Bounds on the magnetization curve of the spin-1/2 Heisenberg antiferromagnet on a modulated square-octagon lattice, J = (1/2, 1, 1/3)

Spins 1/2 sit on an infinite square-octagon lattice with a periodic pattern of couplings. Its 2D cell has four sites (A1 to A4), and A3(1,0) is A3 shifted by (1,0) cells. Each cell's six bonds form three symmetry classes:
class 1, J₁ = 1/2: A1–A2, A3–A4 (making dimers)
class 2, J₂ = 1: A1–A4, A2–A3 (making dimers)
class 3, J₃ = 1/3: A1–A3(1,0), A2–A4(0,1) (making dimers)
H = Σ J Sᵢ·Sⱼ − h Σ Sᶻᵢ counts each bond once, with ħ = 1. Bound the ground-state energy per site e at every h ≥ 0, and the field h* at which all spins become polarized.

Decimal bounds and ranges are rounded outwards (lower ends down, upper ends up). Gaps come from the rounded bounds.

Let c₁, c₂, c₃ be the mean of ⟨S·S⟩ over each class, and m that of ⟨Sᶻ⟩. Then e = (1/4)c₁ + (1/2)c₂ + (1/6)c₃ − hm. A piece with total spin T has Tᶻ ≤ T, so any rising line under its levels, plotted against T, is an operator inequality in Tᶻ. Averaged over the piece's symmetry copies, it holds for these means in any state. S₁, S₂, … are a piece's spins as listed, and a sum of spins shares its letter with its quantum number.

The bond A1–A2 has levels −3/4, 1/4 at T = 0, 1, so c₁ ≥ max[−3/4, 2m − 3/4].
The bond A1–A4 likewise gives c₂ ≥ max[−3/4, 2m − 3/4].
The bond A1–A3(1,0) likewise gives c₃ ≥ max[−3/4, 2m − 3/4].
(a) On the three-arm star {A1, A2, A4, A3(1,0)}, K = S₂+S₃+S₄ and T = S₁+K give S₁·K = (1/2)T(T+1) − (1/2)K(K+1) − 3/8. Its lowest level for each T is −3/4, −5/4, 3/4 at T = 0, 1, 2, and Tᶻ averages to 4m. So
  c₁ + c₂ + c₃ ≥ max[−5/4, 8m − 13/4].
(b) On the square {A1, A3, A2, A4} (opposite corners first), K = S₁+S₂, L = S₃+S₄ and T = K+L give K·L = (1/2)T(T+1) − (1/2)L(L+1) − (1/2)K(K+1). Its lowest level for each T is −2, −1, 1 at T = 0, 1, 2, and Tᶻ averages to 4m. So
  2c₁ + 2c₂ ≥ max[−2, 4m − 2, 8m − 3].

Minimizing e under these, with c₁ ≤ 1/4, c₂ ≤ 1/4, c₃ ≤ 1/4 and |m| ≤ 1/2, gives a broken line:
h | optimal c₁, c₂, c₃ | optimal m | e ≥
0 to 2/3 | −1/4, −3/4, −1/4 | 0 | −23/48
2/3 to 4/3 | −1/4, −1/2, −1/2 | 1/8 | −19/48 − (1/8)h
4/3 to 11/6 | −1/4, −1/4, −1/4 | 1/4 | −11/48 − (1/4)h
above 11/6 | 1/4, 1/4, 1/4 | 1/2 | 11/48 − (1/2)h
As e is concave in h, and its slope is at least −1/2, only the corners need proof, each by a positive combination of the inequalities:
  h = 0: e = (1/4)c₂ + (1/6)(c₁ + c₂ + c₃) + (1/12)(c₁ + c₂) ≥ −3/16 − 5/24 − 1/12 = −23/48
  h = 2/3: e = (1/4)(c₂ − 2m) + (1/6)(c₁ + c₂ + c₃) + (1/12)(c₁ + c₂ − 2m) ≥ −3/16 − 5/24 − 1/12 = −23/48
  h = 4/3: e = (1/4)(c₂ − 2m) + (1/6)(c₃ − 2m) + (1/4)(c₁ + c₂ − 2m) ≥ −3/16 − 1/8 − 1/4 = −9/16
  h = 11/6: e = (1/4)(c₁ − 2m) + (1/2)(c₂ − 2m) + (1/6)(c₃ − 2m) ≥ −3/16 − 3/8 − 1/8 = −11/16

Trial states give upper bounds. In the cone state the spins have azimuth 0° at A1, 180° at A2, 0° at A3, 180° at A4, advancing by 180° and 180° per cell along the axes, and one polar angle θ. So e ≤ −(11/48) sin²θ + (11/48) cos²θ − (1/2)h cos θ, which is least at cos θ = (6/11)h, up to 1.
State 1 has each class-2 bond at its lowest level with T = Tᶻ = 0: c₁ = 0, c₂ = −3/4, c₃ = 0 and m = 0, so e ≤ −3/8.
State 2 has all spins up: c₁ = 1/4, c₂ = 1/4, c₃ = 1/4 and m = 1/2, so e ≤ 11/48 − (1/2)h.

The pieces are added one at a time below. Gaps are relative to 0.375, the size of the trial energy at h = 0. The last column is what the inequalities allow once e is at most the trial energy, before that is rounded.
h | e ≥ from bonds | with (a) | with (b) | e ≤ | gap | m over its saturated value
0 | −0.688 | −0.521 | −0.480 | −0.375 (state 1) | 28% | ≤ 0.29
0.5 | −0.688 | −0.521 | −0.480 | −0.375 (state 1) | 28% | ≤ 0.45
1 | −0.688 | −0.549 | −0.521 | −0.375 (state 1) | 39% | ≤ 0.75
1.5 | −0.688 | −0.632 | −0.605 | −0.535 (cone) | 19% | 0.13 to 0.91

Above h = 11/6 the lower bound equals the polarized state's energy, so h* ≤ 11/6 < 1.834. The cone is lower than that state up to h = 11/6. So h* = 11/6 exactly.